Delsarte–Yudin bounds for 33 particles on the sphere S² with the soft-core repulsion 1/(1 + (r/0.8)³)

N = 33 classical particles lie on the unit sphere in ℝ³, and r is the chord between two. The energy E sums 1/(1 + (r/0.8)³) over all 528 pairs, and E₀ is its minimum. Particles may coincide.

Bounds are rounded outwards (lower ones down, upper ones up). Gaps and the slack on the trial come from the printed bounds, and shares of the slack are rounded so that they add up.

Write 1/(1 + (r/0.8)³) as f(t), with t = x·y = 1 − r²/2. The zonal polynomials of S² are P₁ = t, P₂ = (3t² − 1)/2, P₃ = (5t³ − 3t)/2, P₄ = (35t⁴ − 30t² + 3)/8, P₅ = (63t⁵ − 70t³ + 15t)/8, … By the addition theorem, each structure factor S_k = 1 + (2/33) Σ_pairs P_k(t) is a sum of squares. For h = Σ c_k P_k,
E = 544.5 c₀ − 16.5 h(1) + Σ_pairs (f − h) + 16.5 Σ_(k≥1) c_k S_k,
so E₀ ≥ 544.5 c₀ − 16.5 h(1) if h ≤ f and c₁, c₂, … ≥ 0. Numerically f = 0.261 + 0.362 P₁ + 0.252 P₂ + 0.127 P₃ + 0.0448 P₄ + 0.00372 P₅ − 0.0111 P₆ − 0.0129 P₇ − 0.0102 P₈ + … The negative P₆ term rules out h = f.

Linear programs find h, and interval arithmetic proves h ≤ f. The dual optimum (uncertified) gives a particle w partners at each contact point t, and its first negative S_k shows the least degree worth trying next.
degree | t (w) with w ≥ 0.01 | f(t) | lower bound | next S_k ≤ −0.002 (k ≤ 30) | seconds
1 | −0.031 (32) | 0.147 | 77.8 | S₂ = −15 | 0.05
2 | −1 (8), 0.29 (24) | 0.06, 0.232 | 100.0 | S₃ = −16 | 0.06
3 | −0.593 (15.9), 0.524 (16.1) | 0.083, 0.355 | 115.97 | S₄ = −11 | 0.07
4 | −1 (3.4), −0.349 (15.6), 0.573 (12.4), 1 (0.68) | 0.06, 0.104, 0.393, 1 | 121.66 | S₅ = −7.8 | 0.05
5 | −0.932 (4), −0.385 (13.2), 0.471 (13.2), 1 (1.6) | 0.063, 0.1, 0.32, 1 | 122.322 | S₈ = −4.2 | 0.06
8 | −1 (2.3), −0.739 (2.6), −0.379 (12.2), 0.466 (13.3), 1 (1.7) | 0.06, 0.073, 0.101, 0.317, 1 | 122.335 | S₉ = −2.3 | 0.07
11 | −0.993 (2.8), −0.469 (11.3), −0.298 (2.6), 0.454 (13.5), 1 (1.7) | 0.06, 0.092, 0.109, 0.31, 1 | 122.342 | S₁₄ = −0.28 | 0.08
15 | −1 (1.8), −0.98 (1), −0.465 (11.7), −0.286 (2.2), 0.454 (13.5), 1 (1.7) | 0.06, 0.061, 0.093, 0.11, 0.31, 1 | 122.342 | – | 0.09

The best of 300 descents puts the particles on 12 sites, to within r = 0.02: 9 sites holding 3 and 3 sites holding 2. Between sites t runs from −0.993 to 0.572. Its S_k start 0.0029, 0.011, 0.0088, 0.096, 1.3, 13, 0.48, 0.082. Its verified energy gives 122.342 ≤ E₀ ≤ 122.707. Random positions average 137.77, so the correlation energy (the amount that the upper bound saves) is 15.06. Relative to the correlation energy, the gap is 298% at degree 1, 151% at 2, 45% at 3, 7.0% at 4, 2.6% at 5, 2.5% at 8, 2.4% at 11 and 2.4% at 15.

A short certificate is exactly
h = 0.25491 + 0.3479 P₁ + 0.2355 P₂ + 0.1146 P₃ + 0.0395 P₄ + 0.0075 P₅,
with h ≤ f proved on 22 subintervals. It has h(1) = 0.99991 against f(1) = 1, so E₀ ≥ 122.299. Its slack on the trial is 0.408. From unrounded values, the S_k supply 74.2% of that, including S₁ (4.1%), S₂ (10.5%), S₃ (4.1%), S₄ (15.3%) and S₅ (40.2%). The table shares out the rest, assigning the trial's pairs to the nearest local minimum of f − h.
t | P₁, P₂, P₃, P₄, P₅ | f | h | pairs | share of slack
−0.914 | −0.914, 0.753, −0.538, 0.296, −0.056 | 0.06399 | 0.06390 | 45 | 2.2%
−0.389 | −0.389, −0.273, 0.436, −0.092, −0.284 | 0.09957 | 0.09951 | 225 | 6.8%
0.471 | 0.471, −0.167, −0.445, −0.242, 0.151 | 0.31995 | 0.31995 | 228 | 16.1%
1 | 1, 1, 1, 1, 1 | 1.00000 | 0.99991 | 30 | 0.7%

The same h gives E₀ ≥ 0.127455N² − 0.499955N for every N.
N | lower | trial's sites × occupancy | upper
31 | 106.985 | 3×3 + 11×2 | 107.410
32 | 114.515 | 16×2 | 115.072
33 | 122.299 | 9×3 + 3×2 | 122.707
34 | 130.339 | 10×3 + 2×2 | 130.669
35 | 138.633 | 11×3 + 1×2 | 138.853

Must particles come close? If all pairs have r ≥ r₀, h ≤ f is only needed there, and degree 30 gives E ≥ 122.417 for r₀ = 0.05, E ≥ 122.622 for r₀ = 0.1 and E ≥ 123.266 for r₀ = 0.2. The last exceeds the upper bound, so every ground state has a pair with r < 0.2.